Spectral gap of a quantum graph with 13 vertices and 20 wires

The wires are AB, AD, AJ, AK, BC, BE, CL, EF, EH, FH, IK, JL, LM of length 1; BD, CI, DG, FG, GI, GJ, HK of length 3. The Hamiltonian is −d²/dx², with ψ continuous and outgoing slopes that add up to zero at each vertex, so λ₁ = 0. Bound the gap λ₂. Does deleting a wire raise it or lower it?

Bounds are rounded outwards (lower ones down, upper ones up). Percentages and ratios come from the printed bounds.

Cutting LM disconnects the graph, so rearrangement compares it only with an interval of the same length 34 (Nicaise): λ₂ ≥ π²/1156 ≥ 0.00853.

From above, take ψ linear on each wire, with A = −2, B = 0, C = −4, D = −2, E = 7, F = 9, G = 0, H = 9, I = −2, J = −5, K = 0, L = −6, M = −7.

wire | ℓ | ∫ψ′² | ∫ψ | ∫ψ²
AB | 1 | 4 | −1 | 4/3
AD | 1 | 0 | −2 | 4
AJ | 1 | 9 | −7/2 | 13
AK | 1 | 4 | −1 | 4/3
BC | 1 | 16 | −2 | 16/3
BD | 3 | 4/3 | −3 | 4
BE | 1 | 49 | 7/2 | 49/3
CI | 3 | 4/3 | −9 | 28
CL | 1 | 4 | −5 | 76/3
DG | 3 | 4/3 | −3 | 4
EF | 1 | 4 | 8 | 193/3
EH | 1 | 4 | 8 | 193/3
FG | 3 | 27 | 27/2 | 81
FH | 1 | 0 | 9 | 81
GI | 3 | 4/3 | −3 | 4
GJ | 3 | 25/3 | −15/2 | 25
HK | 3 | 27 | 27/2 | 81
IK | 1 | 4 | −1 | 4/3
JL | 1 | 1 | −11/2 | 91/3
LM | 1 | 1 | −13/2 | 127/3
all | 34 | 503/3 | 5/2 | 1732/3

With its mean removed, λ₂ ≤ (503/3)/(1732/3 − (5/2)²/34) = 68408/235477 ≤ 0.2906.

On all such functions, ∫ψ′² − 0.27∫ψ² has the diagonal (3.64, 2.793, 1.883, 1.037, 2.73, 1.883, 0.2533, 1.883, 1.037, 1.883, 1.883, 2.73, 0.91) and the off-diagonals −1.045 for ℓ = 1 and −0.4683 for ℓ = 3. Of its pivots 3.64, 2.49, 1.45, 0.428, 1.75, 1.26, −0.818, 0.984, 0.832, 1.44, 1.23, 1.43, 0.144, one is negative, so these functions' gap exceeds 0.27. The rest of a general ψ vanishes at the vertices, adds its energy without a cross term, and costs at least π²/9. By Cauchy–Schwarz, 1/λ₂ ≤ 1/0.27 + 9/π², so λ₂ ≥ 0.2166. Dividing the wires into equal elements, the same two arguments give:

length | nodes | lower | upper | width/upper | time
1 | 27 | 0.2625 | 0.2698 | 2.7% | 2 ms
1/2 | 61 | 0.2635 | 0.2654 | 0.72% | 3 ms
1/4 | 129 | 0.26378 | 0.26423 | 0.17% | 10 ms
1/8 | 265 | 0.26384 | 0.26396 | 0.045% | 60 ms

On a wire of length ℓ, a solution of energy k² is fixed by its end values, which allows an exact count. The number of levels below k² is Σ⌊kℓ/π⌋ plus the number of negative Gaussian pivots of the vertex matrix with diagonal Σ cot kℓ and off-diagonals −1/sin kℓ.

Here every kℓ is below π, so only the pivots count.

k | pivots, A to M | count
0.51367 | 7.09, 4.76, 2.71, 0.551, 2.72, 2.05, −5.06, 0.936, 1.18, 2.20, 1.76, 2.34, 0.00023 | 1
0.51368 | 7.09, 4.76, 2.71, 0.551, 2.72, 2.05, −5.07, 0.936, 1.18, 2.20, 1.76, 2.34, −9.9×10⁻⁵ | 2

The count alone gives 0.263856 ≤ λ₂ ≤ 0.263868, and its lower bound is 31 times the first one.

Deleting a wire removes both a connection and some length. The same count is repeated for each wire that lies on a loop.

deleted | trial ψ at its vertices | new λ₂ ≥ | new λ₂ ≤ | change of midpoint
FG | 9, 0 | 0.19049 | 0.19050 | −28%
HK | 9, 0 | 0.23100 | 0.23101 | −12%
BE | 0, 7 | 0.12273 | 0.12274 | −53%
GJ | 0, −5 | 0.22695 | 0.22696 | −14%
BC | 0, −4 | 0.18163 | 0.18164 | −31%
AJ | −2, −5 | 0.21168 | 0.21169 | −20%
AB | −2, 0 | 0.24531 | 0.24532 | −7.0%
AK | −2, 0 | 0.19323 | 0.19324 | −27%
BD | 0, −2 | 0.26047 | 0.26048 | −1.3%
CI | −4, −2 | 0.26333 | 0.26334 | −0.20%
CL | −4, −6 | 0.21967 | 0.21968 | −17%
DG | −2, 0 | 0.24189 | 0.24190 | −8.3%
EF | 7, 9 | 0.25373 | 0.25374 | −3.8%
EH | 7, 9 | 0.26515 | 0.26516 | +0.49%
GI | 0, −2 | 0.22786 | 0.22787 | −14%
IK | −2, 0 | 0.18857 | 0.18858 | −29%
JL | −5, −6 | 0.20947 | 0.20948 | −21%
AD | −2, −2 | 0.21721 | 0.21722 | −18%
FH | 9, 9 | 0.27226 | 0.27227 | +3.2%

Among these, the largest rise is 3.2%, for FH, and the largest fall is 53%, for BE.